Two-dimensional H₂⁺ at a bond length of 1 in an elliptical cavity: bounding the mean inverse distance from a nucleus from both sides by a moment bootstrap

An electron moves in the xz plane around two fixed nuclei on the z axis: A, of charge 1, at z = −0.5, and B, of charge 1, at z = 0.5. Its distances are a from A and b from B. A hard wall confines it to a + b ≤ 3. E is the ground-state energy. In atomic units, without the constant Coulomb energy between A and B,
  H = −∇²/2 + V, with V = −1/a − 1/b.
Take it as known from a trial state that E ≤ −3.41153. The trial state's other means are not bounds, however. The task is to bound the mean inverse distance from a nucleus in the exact state, without a basis set.

The configurations are |a − b| ≤ 1 ≤ a + b ≤ 3. Let c = (a² + b² − 1)/(2ab), the cosine of the angle between the directions to A and B. The lowest state is unique and has no nodes, so it is a function of a and b that is symmetric in a and b. With Δ = ∇²,
  |∇a|² = 1, |∇b|² = 1, ∇a·∇b = c, Δa = 1/a, Δb = 1/b.
The quantity to bound is the mean of O = 1/(2a) + 1/(2b). In the trial state, which comes from a large variational calculation, this mean is about 2.86 (computed).

Let ψ be the lowest state, ⟨X⟩ the mean of X with weight |ψ|², and g = ∇ ln ψ. For any function f, ⟨f(H − E)⟩ = 0, which after integrating by parts reads
  ⟨f|g|²/2 + f(V − E) − Δf/4⟩ = 0.
For any vector field Y, integrating by parts gives
  ⟨Y·g + div Y/2⟩ = 0,
where div(h∇v) = ∇h·∇v + hΔv. Here Y and ∇f must stay bounded near the charges, have no jumps, and grow at most like a power, so that no boundary term is left. The bootstrap keeps a few of these identities, forgets that they come from a wave function, and allows any probability distribution of the configuration and of g that satisfies them. The bound is the most extreme mean of any allowed distribution. An identity that this distribution already satisfies can't improve it alone. One that it violates may not either, if other distributions tie with it. To prove a bound, add the identities with multipliers, so that f and Y become sums. Completing the square in g gives
  ⟨f(V − E) − Δf/4 + div Y/2 − |Y|²/(2f)⟩ ≤ 0, provided that f ≥ 0.
As f ≥ 0, this stays true with E raised to −3.41153. Call the function in these brackets U. Then if O + U ≥ C everywhere, ⟨O⟩ ≥ C, and if O − U ≤ C everywhere, ⟨O⟩ ≤ C. “Proved” means that this was verified rigorously for all configurations by Bernstein subdivision. Proved bounds are rounded outwards. Limits are for ε → 0⁺, and a vanishing probability can still add to a mean that is large there. The distributions are rounded, so they meet even the kept identities only to within about 3% of their terms.

Each round scans a list of 16 simple identities for single additions, taking each f with its matching Y. It also looks for groups, by adding all the identities up to some degree and, if they gain, dropping the least useful in turn. It sets aside additions that gain too little, are numerically doubtful, or would bring more than 6 new identities or 14 in all. Of the rest it keeps the one with the largest estimate of ln(old gap/new gap)/(n + 1), even if another has a better bound. Here n is the number of identities added, and the gap is to the trial state's mean of O. Any other additions shown are picked afterwards, and only if their bounds are worse and don't nearly tie. The tests on the distributions also come afterwards, and play no part in the choice.

First the lower bound. Start with (1) and (2):
  (1) f = 1: ⟨|g|²⟩/2 − ⟨1/a⟩ − ⟨1/b⟩ − E = 0.
  (2) Y = ∇a + ∇b: ⟨∇a·g⟩ + ⟨∇b·g⟩ + ⟨1/a⟩/2 + ⟨1/b⟩/2 = 0.
With f = 0.65 and Y = 0.3∇a + 0.3∇b, ⟨O⟩ ≥ 1.94 is proved.
The allowed distribution with the smallest ⟨O⟩ is about this one (computed), which no wave function has:
  probability 1 at a = 2, b = 1 (at the wall, on the axis, on the side of B), with g = −0.462∇a − 0.462∇b
  probability 2.4ε at a = 1 + ε, b = ε (at B), with g = −0.462∇a − 0.462∇b

Round 1. Some of the candidate identities, tested on this distribution with E = −3.41153:
  (3) Y = a∇b + b∇a: ⟨b∇a·g⟩ + ⟨a∇b·g⟩ + ⟨a/b⟩/2 + ⟨b/a⟩/2 + ⟨c⟩ = 0.
    Here the left side is −0.92 − 1.85 + 2.20 + 0.25 + 1.00 ≈ 0.68.
  (4) f = ab: ⟨ab|g|²⟩/2 − ⟨a/b⟩/4 − ⟨b/a⟩/4 − ⟨a⟩ − ⟨b⟩ − ⟨c⟩/2 − E⟨ab⟩ = 0.
    Here the left side is 0.85 − 1.10 − 0.13 − 2.00 − 1.00 − 0.50 + 6.82 ≈ 2.94.
  (5) Y = ab∇a + ab∇b: ⟨ab∇a·g⟩ + ⟨ab∇b·g⟩ + ⟨a⟩ + ⟨b⟩ + ⟨ac⟩/2 + ⟨bc⟩/2 = 0.
    Here the left side is −1.85 − 1.85 + 2.00 + 1.00 + 1.00 + 0.50 ≈ 0.80.
  (6) f = a + b: ⟨(a + b)|g|²⟩/2 − ⟨1/a⟩/4 − ⟨1/b⟩/4 − 2 − ⟨a/b⟩ − ⟨b/a⟩ − E⟨a + b⟩ = 0.
    Here the left side is 1.3 − 0.1 − 0.9 − 2.0 − 4.4 − 0.5 + 10.2 ≈ 3.6.
  (7) Y = a∇a + b∇b: ⟨a∇a·g⟩ + ⟨b∇b·g⟩ + 2 = 0.
    Here the left side is −1.85 − 0.92 + 2.00 ≈ −0.77.
  (8) f = a² + b²: ⟨(a² + b²)|g|²⟩/2 − 2 − ⟨a²/b⟩ − ⟨a⟩ − ⟨b²/a⟩ − ⟨b⟩ − E⟨a² + b²⟩ = 0.
    Here the left side is 2.1 − 2.0 − 6.4 − 2.0 − 0.5 − 1.0 + 17.1 ≈ 7.3.
  (9) Y = a²∇b + b²∇a: ⟨b²∇a·g⟩ + ⟨a²∇b·g⟩ + ⟨a²/b⟩/2 + ⟨b²/a⟩/2 + ⟨ac⟩ + ⟨bc⟩ = 0.
    Here the left side is −0.92 − 3.70 + 3.20 + 0.25 + 2.00 + 1.00 ≈ 1.83.
  (10) Y = a²∇a + b²∇b: ⟨a²∇a·g⟩ + ⟨b²∇b·g⟩ + 3⟨a⟩/2 + 3⟨b⟩/2 = 0.
    Here the left side is −3.70 − 0.92 + 3.00 + 1.50 ≈ −0.12.
Adding identities to those kept so far would give (computed):
  (3): ⟨O⟩ ≥ 2.00
  (4) and (5): ⟨O⟩ ≥ 2.31
  (3), (6) and (7): ⟨O⟩ ≥ 2.27
  (8), (9) and (10): ⟨O⟩ ≥ 2.29
Keep (4) and (5). Leaving one of them out would give, for example (computed):
  (4) alone: no gain (meaning under about 1% of what is left to gain)
  (5) alone: ⟨O⟩ ≥ 1.97
With f = 0.05 + 1.1ab and Y = (1.6ab − 0.08)∇a + (1.6ab − 0.08)∇b, ⟨O⟩ ≥ 2.3 is proved.
The allowed distribution with the smallest ⟨O⟩ is about this one (computed), which no wave function has:
  probability 0.9 at a = 0.97, b = 0.25 (on the side of B), with g = −0.972∇a − 0.972∇b
  probability 0.1 at a = 2, b = 1 (at the wall, on the axis, on the side of B), with g = −1.39∇a − 1.39∇b

Round 2. Some of the candidate identities, tested on this distribution with E = −3.41153:
  (6) as above.
    Here the left side is 2.20 − 0.24 − 0.93 − 2.00 − 3.69 − 0.28 + 4.77 ≈ −0.17.
  (3) as above.
    Here the left side is −0.50 − 1.41 + 1.85 + 0.14 + 0.11 ≈ 0.19.
  (7) as above.
    Here the left side is −1.41 − 0.50 + 2.00 ≈ 0.09.
  (11) f = a²b + ab²: ⟨(a²b + ab²)|g|²⟩/2 − ⟨a²/b⟩/4 − ⟨a⟩ − ⟨b²/a⟩/4 − ⟨b⟩ − ⟨a²⟩ − 2⟨ab⟩ − ⟨ac⟩ − ⟨b²⟩ − ⟨bc⟩ − E⟨a²b + ab²⟩ = 0.
    Here the left side is 2.57 − 0.95 − 1.07 − 0.03 − 0.33 − 1.25 − 0.84 − 0.21 − 0.16 − 0.10 + 2.96 ≈ 0.59.
  (12) Y = a²b∇b + ab²∇a: ⟨ab²∇a·g⟩ + ⟨a²b∇b·g⟩ + ⟨a²⟩ + ⟨b²⟩ + 2⟨abc⟩ = 0.
    Here the left side is −0.61 − 1.32 + 1.25 + 0.16 + 0.40 ≈ −0.12.
  (10) as above.
    Here the left side is −1.94 − 0.33 + 1.61 + 0.49 ≈ −0.17.
  (13) Y = a²b∇a + ab²∇b: ⟨a²b∇a·g⟩ + ⟨ab²∇b·g⟩ + 3⟨ab⟩ + ⟨a²c⟩/2 + ⟨b²c⟩/2 = 0.
    Here the left side is −1.32 − 0.61 + 1.25 + 0.20 + 0.05 ≈ −0.43.
  (8) as above.
    Here the left side is 2.79 − 2.00 − 3.79 − 1.07 − 0.11 − 0.33 + 4.79 ≈ 0.28.
  (9) as above.
    Here the left side is −0.33 − 1.94 + 1.89 + 0.05 + 0.21 + 0.10 ≈ −0.02.
Adding identities to those kept so far would give (computed):
  (3), (6) and (7): ⟨O⟩ ≥ 2.35
  (7): no gain
  (10): ⟨O⟩ ≥ 2.34
  (11), (12) and (13): ⟨O⟩ ≥ 2.53
  (8), (9) and (10): ⟨O⟩ ≥ 2.36
Keep (11), (12) and (13). Leaving one of them out would give, for example (computed):
  (11) and (12) alone: ⟨O⟩ ≥ 2.41
With f = 0.02 + 2.13ab − 0.33a²b − 0.33ab² and Y = (−0.05 + 3.2ab − 1.3a²b + 0.1ab²)∇a + (−0.05 + 3.2ab + 0.1a²b − 1.3ab²)∇b, ⟨O⟩ ≥ 2.51 is proved.
One more round was tried, but did not end in a better proved bound.

Now the upper bound. Start with (1) and (2).
With f = 0.65 and Y = 2.3∇a + 2.3∇b, ⟨O⟩ ≤ 14.1 is proved.
The allowed distribution with the largest ⟨O⟩ is about this one (computed), which no wave function has:
  probability 1 at a = 2, b = 1 (at the wall, on the axis, on the side of B), with g = −3.54∇a − 3.54∇b
  probability 27ε at a = 1 + ε, b = ε (at B), with g = −3.54∇a − 3.54∇b

Round 1. Some of the candidate identities, tested on this distribution with E = −3.41153:
  (7) as above.
    Here the left side is −14.2 − 7.1 + 2.0 ≈ −19.3.
  (3) as above.
    Here the left side is −7.1 − 14.2 + 14.5 + 0.3 + 1.0 ≈ −5.5.
  (5) as above.
    Here the left side is −14.2 − 14.2 + 2.0 + 1.0 + 1.0 + 0.5 ≈ −23.9.
Adding identities to those kept so far would give (computed):
  (7): ⟨O⟩ ≤ 5.4
  (3): no gain
  (5): no gain
  (3) and (7): ⟨O⟩ ≤ 3.8
Keep (3) and (7). With f = 1.23 and Y = (2 − 1.5a + 1.6b)∇a + (2 + 1.6a − 1.5b)∇b, ⟨O⟩ ≤ 3.85 is proved.
The allowed distribution with the largest ⟨O⟩ is about this one (computed), which no wave function has:
  probability 0.471 at a = 0.99, b = 0.13 (on the side of B), with g = −0.59∇a − 2.76∇b
  probability 0.43 at a = 1, b = 0.14 (on the side of B), with g = −0.59∇a − 2.76∇b
  probability 0.099 at a = 1.95, b = 1.05 (at the wall, on the side of B), with g = −0.61∇a − 2.88∇b

Round 2. Some of the candidate identities, tested on this distribution with E = −3.41153:
  (4) as above.
    Here the left side is 1.70 − 1.71 − 0.04 − 1.09 − 0.23 − 0.06 + 1.10 ≈ −0.33.
  (5) as above.
    Here the left side is −0.76 − 1.04 + 1.09 + 0.23 + 0.10 + 0.05 ≈ −0.33.
  (8) as above.
    Here the left side is 6.58 − 2.00 − 6.98 − 1.09 − 0.07 − 0.23 + 4.75 ≈ 0.96.
  (9) as above.
    Here the left side is −0.38 − 3.78 + 3.49 + 0.04 + 0.21 + 0.10 ≈ −0.32.
  (10) as above.
    Here the left side is −1.86 − 0.42 + 1.63 + 0.34 ≈ −0.31.
  (6) as above.
    Here the left side is 5.88 − 0.24 − 1.70 − 2.00 − 6.84 − 0.18 + 4.49 ≈ −0.59.
Adding identities to those kept so far would give (computed):
  (4) and (5): ⟨O⟩ ≤ 3.45
  (8), (9) and (10): ⟨O⟩ ≤ 3.78
  (6): ⟨O⟩ ≤ 3.71
Keep (4) and (5). Leaving one of them out would give, for example (computed):
  (4) alone: ⟨O⟩ ≤ 3.81
  (5) alone: ⟨O⟩ ≤ 3.81
With f = 1.548 − 0.6ab and Y = (2.2 − 1.5a + 1.7b − ab)∇a + (2.2 + 1.7a − 1.5b − ab)∇b, ⟨O⟩ ≤ 3.47 is proved.

Round 3. Adding identities to those kept so far would give (computed):
  (8), (9) and (10): ⟨O⟩ ≤ 3.00
  (10): ⟨O⟩ ≤ 3.44
Keep (8), (9) and (10). Leaving one of them out would give, for example (computed):
  (8) and (9) alone: ⟨O⟩ ≤ 3.11
  (8) and (10) alone: ⟨O⟩ ≤ 3.04
With f = 1.149 + 0.46a² − 1.4ab + 0.46b² and Y = (1.623 − 1.1a + 1.3b + 0.6a² − 2ab + 0.6b²)∇a + (1.623 + 1.3a − 1.1b + 0.6a² − 2ab + 0.6b²)∇b, ⟨O⟩ ≤ 3.002 is proved.
The allowed distribution with the largest ⟨O⟩ is about this one (computed), which no wave function has:
  probability 0.383 at a = 0.78, b = 0.22 (between A and B, on the side of B), with g = −0.91∇a − 2.02∇b
  probability 0.35 at a = 1.15, b = 0.53 (on the side of B), with g = −0.765∇a − 2.2∇b
  probability 0.23 at a = 1.09, b = 0.09 (on the axis, on the side of B), with g = −0.68∇a − 2.22∇b
  probability 0.037 at a = 1.7, b = 1.3 (at the wall, on the side of B), with g = 1.42∇a − 4.52∇b

Round 4. Some of the candidate identities, tested on this distribution with E = −3.41153:
  (14) f = a³ + b³: ⟨(a³ + b³)|g|²⟩/2 − 9⟨a⟩/4 − 9⟨b⟩/4 − ⟨a³/b⟩ − ⟨a²⟩ − ⟨b³/a⟩ − ⟨b²⟩ − E⟨a³ + b³⟩ = 0.
    Here the left side is 5.02 − 2.28 − 0.76 − 5.28 − 1.08 − 0.10 − 0.18 + 4.54 ≈ −0.12.
  (15) Y = a³∇b + b³∇a: ⟨b³∇a·g⟩ + ⟨a³∇b·g⟩ + ⟨a³/b⟩/2 + ⟨b³/a⟩/2 + 3⟨a²c⟩/2 + 3⟨b²c⟩/2 = 0.
    Here the left side is −0.27 − 3.05 + 2.64 + 0.05 + 0.53 + 0.12 ≈ 0.02.
  (16) Y = a³∇a + b³∇b: ⟨a³∇a·g⟩ + ⟨b³∇b·g⟩ + 2⟨a²⟩ + 2⟨b²⟩ = 0.
    Here the left side is −2.06 − 0.41 + 2.15 + 0.36 ≈ 0.04.
  (6) as above.
    Here the left side is 4.13 − 0.26 − 1.25 − 2.00 − 4.95 − 0.32 + 4.62 ≈ −0.03.
Adding identities to those kept so far would give (computed):
  (14), (15) and (16): ⟨O⟩ ≤ 2.980
  (6): ⟨O⟩ ≤ 2.954
Keep (6). With f = 1.953 − 1.1a − 1.1b + 0.73a² − 0.84ab + 0.73b² and Y = (2.096 − 2.61a + 0.8b + 1.3a² − 1.24ab + 0.3b²)∇a + (2.096 + 0.8a − 2.61b + 0.3a² − 1.24ab + 1.3b²)∇b, ⟨O⟩ ≤ 2.958 is proved.

Together, 2.51 ≤ ⟨O⟩ ≤ 2.958.